Rydberg blockade on a king's graph with vacancies (21 atoms), at detuning Δ = 0

21 atoms sit on a square grid of spacing 1 (dots are empty):
  1  2  3  4  5
  6  7  8  9 10
  . 11  . 12 13
 14 15  .  . 16
 17 18 19 20 21
A radius of 1.6 blockades 46 pairs. No such pair may be doubly excited. In units of half the Rabi frequency, H = −Σ σˣᵢ − Δk on the allowed configurations, where k counts excited atoms and Δ = 0. Bound the lowest energy E₀.

Bounds, including those on Hψ/ψ, ⟨k⟩ and the cliques' levels, are rounded outwards (lower ones down, upper ones up). Widths come from the printed bounds.

Keeping the blockade only inside the cliques {1,2,6,7}, {3,4,8}, {5}, {9,10,12,13}, {11}, {14,15,17,18}, {16,20,21}, {19} enlarges the space, which can only lower the energy. Each clique is then a superatom whose drive grows as √size, with lowest level −√4 = −2, −√3 > −1.733 and −√1 = −1, so E₀ ≥ −3×2 − 2×1.733 − 3×1 = −12.466.

Off-diagonal elements are ≤ 0, so E₀ ≥ min Hψ/ψ for any ψ > 0 (Barta). The N(k) configurations with k excitations leave at most F(k) atoms free to be excited. Take ψ = 0.62ᵏ. Then Hψ/ψ (last column) is lowest for an excited set that leaves the most free:
k | N | such a set | its free atoms | F | −k/0.62 − 0.62F ≥
0 | 1 | {} | {1…21} | 21 | −13.02
1 | 21 | {21} | {1…15,17,18,19} | 18 | −12.78
2 | 164 | {17,19} | {1…13,16,21} | 15 | −12.53
3 | 598 | {17,19,21} | {1…13} | 13 | −12.9
4 | 1045 | {1,11,17,19} | {3,4,5,9,10,12,13,16,21} | 9 | −12.04
5 | 820 | {1,11,17,19,21} | {3,4,5,9,10,12,13} | 7 | −12.41
6 | 280 | {1,3,5,11,17,19} | {12,13,16,21} | 4 | −12.16
7 | 40 | {1,3,5,11,17,19,21} | {12,13} | 2 | −12.54
8 | 2 | {1,3,5,11,12,17,19,21} | {} | 0 | −12.91
So this ψ gives E₀ ≥ −13.02. From above, ψ = 0.5ᵏ weights the rows by N×0.25ᵏ, mostly k = 0 (3.2%), k = 1 (17.0%), k = 2 (33.3%), k = 3 (30.3%), k = 4 (13.3%) and k = 5 (2.6%). The unrounded weights give ⟨k⟩ ≥ 2.420, so E₀ ≤ −(2/0.5)⟨k⟩ ≤ −9.68.

Now let ψ be any function of k. Barta gives E₀ ≥ −12.44 if every ratio r(k) = ψ(k+1)/ψ(k) has F(k)r(k) ≤ 12.44 − k/r(k−1). Rounding each down:
  r(0) = 12.44/21 → 0.5923
  r(1) = (12.44 − 1/0.5923)/18 → 0.5973
  r(2) = (12.44 − 2/0.5973)/15 → 0.6061
  r(3) = (12.44 − 3/0.6061)/13 → 0.5761
  r(4) = (12.44 − 4/0.5761)/9 → 0.6107
  r(5) = (12.44 − 5/0.6107)/7 → 0.6075
  r(6) = (12.44 − 6/0.6075)/4 → 0.6408
  r(7) = (12.44 − 7/0.6408)/2 → 0.758
and finally 12.44 − 8/0.758 ≈ 1.9 ≥ 0. This is a tridiagonal eigenproblem with squared off-diagonals (k+1)F(k) = 21, 36, 45, 52, 45, 42, 28, 16. Rayleigh's upper bound replaces F(k) by its mean (k+1)N(k+1)/N(k), giving 21, 2²×164/21 ≈ 31.2, 3²×598/164 ≈ 32.8, 4²×1045/598 ≈ 28.0, 5²×820/1045 ≈ 19.6, 6²×280/820 ≈ 12.3, 7²×40/280 ≈ 7.00, 8²×2/40 ≈ 3.20.

Barta's and Rayleigh's bounds, each optimized separately, with parameters counted after symmetry and widths relative to the 9.9946 that driving provably gains:
  ψ(k), from the two tridiagonal eigenvalues (8 parameters): [−12.4354, −9.7044], 27%
  a factor per excited atom (21 parameters): [−11.5229, −9.9559], 16%
  × a function of k (28 parameters, 0.1 s): [−10.9788, −9.9649], 10%
  × a factor per free atom (45 parameters, 0.9 s): [−10.1455, −9.9926], 1.5%
  × pair factors at distance 2 in the blockade graph (83 parameters, 4 s): [−10.0803, −9.9934], 0.87%
  eigenvector (all 2971 configurations): [−9.9947, −9.9946]

Eigenvectors also give E₀ ≥ −9.3211 at Δ = −0.25 and −10.7555 at 0.25. By concavity in Δ, the ground state's ⟨k⟩ lies between 4(9.9946 − 9.3211) = 2.694 and 4(10.7555 − 9.9946) = 3.0436.